Temple's bound with a proved gap for a 12-site piece of the triangular lattice in the Hubbard model

The sites, with one orbital each, lie on a triangular grid:

   1
 2   3   4   5
   6       7   8
 9  10      11  12

The 18 nearest-neighbour bonds are 1–2–3–4–5, 7–8, 9–10, 11–12, 1–3, 2–6, 3–6, 4–7, 5–7, 5–8, 6–9, 6–10, 7–11, 8–11 and 8–12. The Hamiltonian is H = −t Σ hᵢⱼ + U Σ nᵢ↑nᵢ↓, where hᵢⱼ = Σσ (c†ᵢσ cⱼσ + h.c.) hops along a bond. Here t = 1 and U = 3, so energies are in units of t.

With six electrons and total spin 1, this finite lattice model has 23,166 multiplets, with energies E₀ ≤ E₁ ≤ …. We bound E₀ from both sides, using only products of the Hamiltonian with vectors.

Bounds are rounded outwards: lower ones (including Temple's ρ) down, and upper ones (the mean energies) up. Differences and percentages come from the printed numbers.

Temple's inequality says that a state with mean energy m and variance σ² gives E₀ ≥ m − σ²/(ρ − m), provided that m < ρ ≤ E₁. It follows from ⟨(H − E₀)(H − ρ)⟩ ≥ 0. A Ritz value for E₁ is an upper bound, so it can't serve as ρ. But the repulsion is positive, so no level Eⱼ falls as U grows, and at U = 0 all are known. The one-electron levels are −3.2591, −2.8618, −1.6129, −1.2011, 0.2418, 0.4659, 0.5433, 1, 1.2342, 1.5925, 1.7331 and 2.1240. Listing their occupations from the lowest up, the free triplets begin:

level | occupations | energy
E₀ | 2211 | −15.0558
E₁ | 2121 | −13.8069
E₂ | 22101 | −13.6129
E₃ | 1221 | −13.4096
E₄ | 2112 | −13.3951
E₅ | 221001 | −13.3888
E₆ | 2210001 | −13.3114
E₇ | 22011 | −13.2011
E₈ | 1212 | −12.9978
E₉ | 220101 | −12.9770
E₁₀ | 2201001 | −12.8996

The free E₁ gives ρ = −13.807, but at U = 3 the best trial state has m = −13.548598, which is above it. So start from E₁₀ ≥ −12.900 and raise U in steps, with the start and the steps planned from the numerical low spectrum up to the final U. Eⱼ ≥ x means that at most j levels lie below x, so finding i of them in a window under x leaves at most j − i below the window, there and at all larger U. Residuals verify each value to 10⁻⁴ (0.5 s in all, without the planning).

U | known | eigenvalues found below that | conclusion
0.1 | E₁₀ ≥ −12.900 | −12.9067, −12.9313 | E₈ ≥ −12.932
0.4 | E₈ ≥ −12.932 | −12.9373, −13.0535, −13.1195, −13.1423, −13.1490 | E₃ ≥ −13.150
0.7 | E₃ ≥ −13.150 | −13.1721 | E₂ ≥ −13.173
1.05 | E₂ ≥ −13.173 | −13.17895 | E₁ ≥ −13.180

So ρ = −13.180 is valid at U = 3, whereas such a chain from E₇ or E₈ is estimated to end near −13.34 or −13.26. The trial states are Lanczos vectors grown from the free ground triplet, which has Σ⟨nᵢ↑nᵢ↓⟩ = 0.03037 + 0.06673 + 0.08695 + 0.04363 + 0.05254 + 0.09241 + 0.07481 + 0.07815 + 2×0.02564 + 0.05529 + 0.02820 = 0.66036, and so m ≈ −15.0558 + 3×0.66036. The tridiagonal matrix begins with −13.07, −4.53, −0.15, −1.81, −2.14 on its diagonal and 1.98, 2.64, 5.77, 4.83 beside it. Lehmann's bound is Temple's for the vector of the same Krylov space that makes it highest. Widths are shares of the 0.475 that m gains in all.

Lanczos steps | m ≥ E₀ | σ² | ρ − m | Temple | width | Lehmann | width
0 | −13.074 | 3.93 | −0.106 | no bound | – | no bound | –
1 | −13.5125 | 0.325 | 0.3325 | −14.49 | 206% | −14.43 | 193%
2 | −13.538 | 0.0671 | 0.358 | −13.73 | 40% | −13.70 | 34%
3 | −13.545 | 0.0187 | 0.365 | −13.597 | 11% | −13.584 | 8.2%
4 | −13.547 | 0.00773 | 0.367 | −13.569 | 4.6% | −13.561 | 2.9%
6 | −13.54844 | 0.000732 | 0.36844 | −13.5505 | 0.43% | −13.5497 | 0.27%
8 | −13.548565 | 0.000168 | 0.368565 | −13.54903 | 0.098% | −13.54880 | 0.049%
10 | −13.548593 | 0.000034 | 0.368593 | −13.548686 | 0.020% | −13.548640 | 0.0099%
12 | −13.548598 | 0.0000069 | 0.368598 | −13.548617 | 0.0040% | −13.548608 | 0.0021%

Taking E₀ ≈ −13.548598, after two steps the upper bound is off by 0.011 and Temple's by 0.18. The inequality allows the admixed states to sit at ρ, 0.369 above E₀, while their typical excitation energy σ²/(m − E₀) is 0.0671/0.011 ≈ 6.1. The numerical E₁ ≈ −12.347 in place of ρ would narrow Temple's last bracket by a factor of 3.26. Temple's last bound is −13.548617, and Lehmann's best gives −13.548608 ≤ E₀ ≤ −13.548598. This triplet is nondegenerate, with the next at least 0.368598 higher.